Relaxation of a shock in a biased exclusion process with up to 2 particles a site

A particle hops from a site with a to a neighbour with b at rate u(a)v(b) times 3/4 to the right and 1/4 to the left, where u(1…2) = 1, 2 and v(0…1) = 3, 2. Detailed balance makes minus the generator similar to a symmetric H = Σhᵢ on the infinite chain. Bound Δ, the infimum of its positive spectrum over finite changes to the empty chain, the full chain and the kink that is empty on the left and full on the right.

All bounds are rounded outwards (lower ones down, upper ones up). The percentage width comes from the printed bounds, as does the percentage after “more than”, which is rounded up.

By occupations, minus the generator has these nonzero blocks on one bond:
01 10: [[3,−3], [−9,9]]/4, eigenvalues 0, 3
02 11 20: [[3,−3,0], [−3,4,−1], [0,−9,9]]/2, characteristic polynomial x(4x² − 32x + 57), eigenvalues 0, (8 − √7)/2, (8 + √7)/2
12 21: [[1,−1], [−3,3]], eigenvalues 0, 4
The largest eigenvalue of any block is at most 27/5. The slowest blocks on two bonds are
001 010 100: [[3,−3,0], [−9,12,−3], [0,−9,9]]/4, characteristic polynomial x(16x² − 96x + 117), eigenvalues 0, (12 − 3√3)/4, (12 + 3√3)/4
002 011 020 101 110 200: [[6,−6,0,0,0,0], [−6,11,−2,−3,0,0], [0,−18,24,0,−6,0], [0,−9,0,12,−3,0], [0,0,−6,−9,17,−2], [0,0,0,0,−18,18]]/4, characteristic polynomial x(64x⁵ − 1408x⁴ + 11716x³ − 45888x² + 83853x − 56160), eigenvalues 0, 1.61, 3.22, 4.07, 5.42, …
022 112 121 202 211 220: [[3,−3,0,0,0,0], [−3,6,−2,−1,0,0], [0,−6,8,0,−2,0], [0,−9,0,12,−3,0], [0,0,−6,−3,10,−1], [0,0,0,0,−9,9]]/2, characteristic polynomial x(16x⁵ − 384x⁴ + 3500x³ − 15072x² + 30357x − 22464), eigenvalues 0, 1.79, 3.49, 4.87, 5.62, …

Upper bounds. A lone particle or hole has the band w(1 − (√3/2)cos k), with w = 3 or 4, so Δ ≤ 0.401924. A kink's sector has exactly one zero mode, so by min–max the second level of any truncation is at least Δ. The configurations …00122…, …001022…, …002122…, …0010022…, …0011122…, …0022122… give [[7,−3,−4,0,0,0], [−9,18,0,−3,−6,0], [−12,0,22,0,−6,−4], [0,−9,0,18,0,0], [0,−6,−6,0,23,0], [0,0,−12,0,0,22]]/4, whose lowest level is about 0.361 and whose second is at most 3.23. A droplet, a few particles in the empty chain or holes in the full one, has no zero mode, so its first level counts. It is taken up to translation, at k = 0. Keeping more and more configurations:
sector of | configurations kept | Δ ≤ | seconds, including any abandoned larger truncations
…0022… | 5, 19, 147 | 2.91, 1.61, 0.791 | 0.7
…00122… | 6, 22, 164 | 3.23, 1.71, 0.790 | 0.7
…00200… | 3, 5, 9, 15, 31 | 1.51, 1.03, 0.855, 0.813, 0.800 | 0.04
…002100… | 8, 19, 53, 134, 526 | 2.03, 1.48, 1.26, 1.20, 1.18 | 1
…22022… | 3, 5, 9, 15, 31 | 1.87, 1.29, 1.10, 1.05, 1.04 | 0.04
…220122… | 8, 19, 53, 134, 526 | 2.39, 1.78, 1.55, 1.50, 1.49 | 1

Lower bounds. Let εₘ be the least nonzero level of m consecutive terms with open ends. Terms more than 1 apart commute, so their products are ≥ 0, and ‖h‖ ≤ 27/5. Squaring the block and adding its translates, as Knabe did, then gives Δ ≥ (mεₘ − 27/5)/(m − 1), which no length below makes positive. Gosset and Mozgunov's weights j(m + 1 − j) on the terms give (28/27)(ε₆ − 81/140) at m = 6. More flexibly, a semidefinite program makes Σᵢⱼhᵢhⱼ/(m − |i − j|) − γΣhᵢ/m + Y⊗1 − 1⊗Y ≥ 0 on the block, where Y acts on the excited states of m − 1 terms, within each class of strings that they connect. Over all translates Y cancels and only distant products are missing, so H² ≥ γH and Δ ≥ γ.
m | largest matrix | εₘ ≥ | particles in it | Gosset–Mozgunov | unknowns in Y | γ | seconds
2 | 7 | 1.606 | 2 | none | 5 | 0.401923 | 0.03
3 | 19 | 1.123 | 2 | none | – | not run | <0.01
4 | 51 | 0.8780 | 2 | none | – | not run | 0.01
5 | 141 | 0.7383 | 2 | none | – | not run | 0.05
6 | 393 | 0.6518 | 2 | 0.0759 | – | not run | 0.5

What mattered at m = 2. Each version of that inequality is limited by a worst block state (uncertified), whose products at distance 0, 1, … add up to about the best γ, in units of its energy.
version | % of its energy in the leading parts of h, by particles n on the bond | products by distance | γ
Y = 0 | n = 2: 58, n = 1: 42 | 2.848, −2.467 | 0.380
full | n = 1: 100 | 3.000, −2.598 | 0.401923

So 0.401923 ≤ Δ ≤ 0.401924, a width of under 0.001% of the upper bound. No kink or droplet has a positive level more than 0.00025% below the lower of the lone particle's and hole's bands.